Ranking 5 shapes of H₅⁴⁺

Shape I: Sites 1–5 are fixed in the xy plane at (0,0), (1,1), (3,1), (5,1) and (6,0), with x in units of 0.8 and y in units of 0.8√3.
Shape II: Sites 1–5 are fixed at (0,0,1), (0,1,0), (1,0,0), (2,0,1) and (3,1,1), in units of 1.6/√2.
Shape III: Sites 1–5 are fixed at (0,1,0), (1,0,1), (2,1,0), (2,3,0) and (3,2,1), in units of 1.6/√3.
Shape IV: Sites 1–5 are fixed at (0,0,0), (1,0,1), (2,0,0), (3,0,1) and (4,1,1), in units of 1.6/√2.
Shape V: Sites 1–5 are fixed at (0,0,1), (1,0,0), (1,0,2), (1,2,2) and (2,1,2), in units of 1.6/√2.
Each site holds a proton. An electron in ℝ³ has H = −½Δ − Σ Zᵢ/rᵢ in atomic units, Zᵢ being the 5 charges and rᵢ its distances to them. How do I, II, III, IV and V rank by the ground energy E, and by E + U with the nuclear repulsion U?

Bounds are rounded outwards (lower ones down, upper ones up). Differences and the percentage come from the printed bounds.

First, each one's point group, its repulsion, and the upper bound from an atomic orbital exp(−Zᵢrᵢ) on the best site:
I (C₂v): U = 4/1.6 + 2/√7.68 + 1/3.2 + 2/√17.92 + 1/4.8 is in [4.2149, 4.2150]. Site 3 feels the potential 2/1.6 + 2/2.77 ≈ 1.97, and gives E ≤ −2.32.
II (C₁): U = 5/1.6 + 1/√5.12 + 2/√7.68 + 2/√12.8 is in [4.8476, 4.8477]. Site 3 feels the potential 3/1.6 + 1/2.77 ≈ 2.24, and gives E ≤ −2.53.
III (Cs): U = 4/1.6 + 2/√(10.24/3) + 2/√(20.48/3) + 2/√(28.16/3) is in [5.0007, 5.0008]. Site 3 feels the potential 2/1.6 + 2/1.85 ≈ 2.33, and gives E ≤ −2.62.
IV (C₁): U = 4/1.6 + 2/√5.12 + 1/√7.68 + 2/√12.8 + 1/4.8 is in [4.5120, 4.5121]. Site 3 feels the potential 2/1.6 + 1/2.26 + 1/2.77 ≈ 2.05, and gives E ≤ −2.39.
V (C₂): U = 4/1.6 + 2/√5.12 + 3/√7.68 + 1/3.2 is in [4.7789, 4.7790]. Site 3 feels the potential 2/1.6 + 2/2.26 ≈ 2.13, and gives E ≤ −2.47.

By Lieb's monotonicity theorem, E can't fall if none of the 10 distances shrinks.
E(II) ≤ E(IV): sending II's sites 1–5 to IV's 2, 1, 3, 4, 5 stretches R₂₃ from 1.6 to 2.26, R₂₄ from 2.77 to 3.58 and R₂₅ from 3.58 to 4.8.
E(III) ≤ E(I): sending III's sites 1–5 to I's 1, 2, 3, 5, 4 stretches R₁₃ from 1.85 to 2.77, R₁₄ from 2.61 to 4.8, R₁₅ from 3.06 to 4.23, R₂₄ from 3.06 to 4.23, R₂₅ from 2.61 to 3.2 and R₃₄ from 1.85 to 2.77.
E(IV) ≤ E(I): going from one to the other stretches R₁₃ from 2.26 to 2.77, R₁₄ from 3.58 to 4.23, R₂₄ from 2.26 to 3.2 and R₂₅ from 3.58 to 4.23.
E(V) ≤ E(I): sending V's sites 1–5 to I's 2, 1, 3, 5, 4 stretches R₁₄ from 2.77 to 4.23, R₁₅ from 2.77 to 3.2, R₂₃ from 2.26 to 2.77, R₂₄ from 3.2 to 4.8, R₂₅ from 2.77 to 4.23 and R₃₄ from 2.26 to 2.77.

Write E = −k²/2. Relative to −½Δ + k²/2, each k/rᵢ has the eigenvalue 1/n on the nth shell of Sturmians (hydrogen orbitals with exponent k) about its site. Raising these to 1/(N+1) past shell N can only strengthen the attraction, and dropping them only weaken it, so finite matrices enclose E (Birman–Schwinger). The table has these enclosures, and how many of the 10 pairs they order.
N | I | II | III | IV | V | by E | by E+U | time
2 | [−3.10, −1.69] | [−3.26, −2.05] | [−3.25, −2.10] | [−3.17, −1.87] | [−3.19, −1.99] | 0 | 0 | 0.1 s
4 | [−2.59, −2.30] | [−2.91, −2.72] | [−2.95, −2.84] | [−2.75, −2.53] | [−2.84, −2.72] | 4 | 4 | 0.2 s
6 | [−2.536, −2.476] | [−2.872, −2.837] | [−2.927, −2.902] | [−2.713, −2.670] | [−2.818, −2.791] | 10 | 9 | 0.4 s
9 | [−2.524, −2.508] | [−2.8644, −2.8548] | [−2.9207, −2.9126] | [−2.704, −2.692] | [−2.8113, −2.8026] | 10 | 10 | 3.4 s

With the best bounds above, the differences in E are II − III in [0.048, 0.066], V − II in [0.043, 0.062], IV − V in [0.098, 0.120] and I − IV in [0.168, 0.196]. So III < II < V < IV < I. The widest enclosure is 4.1% of the least difference between III and I, 0.3886. The differences in E + U are IV − I in [0.101, 0.130], V − IV in [0.147, 0.169], II − V in [0.006, 0.026] and III − II in [0.087, 0.105]. So I < IV < V < II < III.